Is there a gap in a qutrit chain with the moves 11 ↔ 20 and 12 ↔ 21?

Each site of an infinite chain has the states |0⟩, |1⟩, |2⟩, and H = Σhᵢ, where hᵢ acts on 2 consecutive sites as P₁ + P₂ + (1/2)P₃, with orthogonal projectors on
P₁: 2|11⟩ − |20⟩
P₂: 2|12⟩ + 3|21⟩
P₃: |01⟩
Bound Δ, the infimum of the positive spectrum over all finite defects and domain walls between zero-energy states.

All bounds are rounded outwards (lower ones down, upper ones up). The percentage width comes from the printed bounds.

The moves conserve the count N(1) + 2N(2). Up to period 3, the repeating patterns on which no term acts are 0 and 2.

Upper bounds. H maps a finite defect in such patterns only to other shapes and positions of it, and any positive level among these is at least Δ (z is the Bloch phase per step, tried at ±1). A search of hundreds of defects for low levels gave these examples:
- …000 102 000… and …000 1011 000… form a closed class, which stays in place. On it 10H = [[7,−4], [−4,18]]. Here the lowest level is (25 − √185)/20 ≤ 0.5700.
- …222 1 222… only hops, in steps of 1. On it 13H = 13 + 6z + 6z⁻¹. At z = −1 this is 1/13.
- …000 2 000… and …000 11 000… form a closed class, which stays in place. On it 10H = [[2,−4], [−4,13]]. Here the lowest level is (15 − √185)/20 ≤ 0.06993.
- …222 0 222… reaches more than 1000 shapes. Keeping 3, 10, 40, 200, 1000 of them, always adding the narrowest neighbour (widths up to 3, 10, 40, 200, 1000), and minimizing ⟨H²⟩/⟨H⟩, which ignores zero modes, gives Δ ≤ 0.106, 0.0537, 0.0524, 0.0524, 0.0524, the last at z = 1.

On 3 sites, h₁+h₂ splits the strings on which it acts into connected classes:
001 (and 2 more with this spectrum): 1/2
011 020: [[13,−4], [−4,2]]/10, characteristic polynomial 10x² − 15x + 1, eigenvalues (15 − √185)/20, (15 + √185)/20
012 021: [[21,12], [12,18]]/26, characteristic polynomial 26x² − 39x + 9, eigenvalues (39 − 3√65)/52, (39 + 3√65)/52
110 200: [[4,−2], [−2,1]]/5, eigenvalues 0, 1
111 120 201 210: [[208,−52,−52,0], [−52,66,0,60], [−52,0,91,0], [0,60,0,90]]/130, characteristic polynomial 650x⁴ − 2275x³ + 2404x² − 811x + 36, eigenvalues 0.0520, 0.559, 1.02, 1.87
112 121 202 211 220: [[72,30,−26,0,0], [30,65,0,30,0], [−26,0,13,0,0], [0,30,0,97,−26], [0,0,0,−26,13]]/65, characteristic polynomial x(4225x⁴ − 16900x³ + 21070x² − 8340x + 521), eigenvalues 0, 0.0763, 0.600, 1.40, 1.92
122 212 221: [[4,6,0], [6,13,6], [0,6,9]]/13, eigenvalues 0, 7/13, 19/13

Lower bounds. Let εₘ be the least nonzero level of m consecutive terms with open ends. Terms more than 1 apart commute, so their products are ≥ 0, and ‖h‖ ≤ 1. Squaring the block and adding its translates, as Knabe did, then gives Δ ≥ (mεₘ − 1)/(m − 1), which no length below makes positive. More flexibly, a semidefinite program makes Σᵢⱼhᵢhⱼ/(m − |i − j|) − γΣhᵢ/m + Y⊗1 − 1⊗Y ≥ 0 on the block, where Y acts on the excited states of m − 1 terms, within each class of strings that they connect. Over all translates Y cancels and only distant products are missing, so H² ≥ γH and Δ ≥ γ.
m | largest matrix | εₘ ≥ | in the class of | unknowns in Y | γ | seconds
2 | 5 | 0.0520 | 111 | 3 | fails (≈ −0.79) | 0.02
3 | 12 | 0.0421 | 1111 | 33 | fails (≈ −0.064) | 0.06
4 | 30 | 0.0421 | 11110 | 233 | 0.0118 | 0.3
5 | 76 | 0.0421 | 111100 | 1524 | 0.0339 | 2
6 | 196 | 0.0421 | 1111000 | – | not run | 0.2

What mattered at m = 5. Each version of that inequality is limited by a worst block state (uncertified), whose products at distance 0, 1, … add up to about the best γ, in units of its energy. With Y = 0 it has 13, 29, 30, 21, 7% of its energy on successive terms, whereas Y forces equal shares.
version | % of its energy in the leading parts of h | products by distance | γ
Y = 0 | P₂: 78, P₁: 22 | 1.000, −1.181, ≈0, ≈0, ≈0 | none
no products beyond distance 1 | P₂: 67, P₁: 33 | 1.000, −1.226 | none
full | P₂: 78, P₁: 22 | 1.0000, −0.9805, 0.0116, 0.0023, 0.0006 | 0.0339

So 0.0339 ≤ Δ ≤ 0.0524, a width of 35% of the upper bound.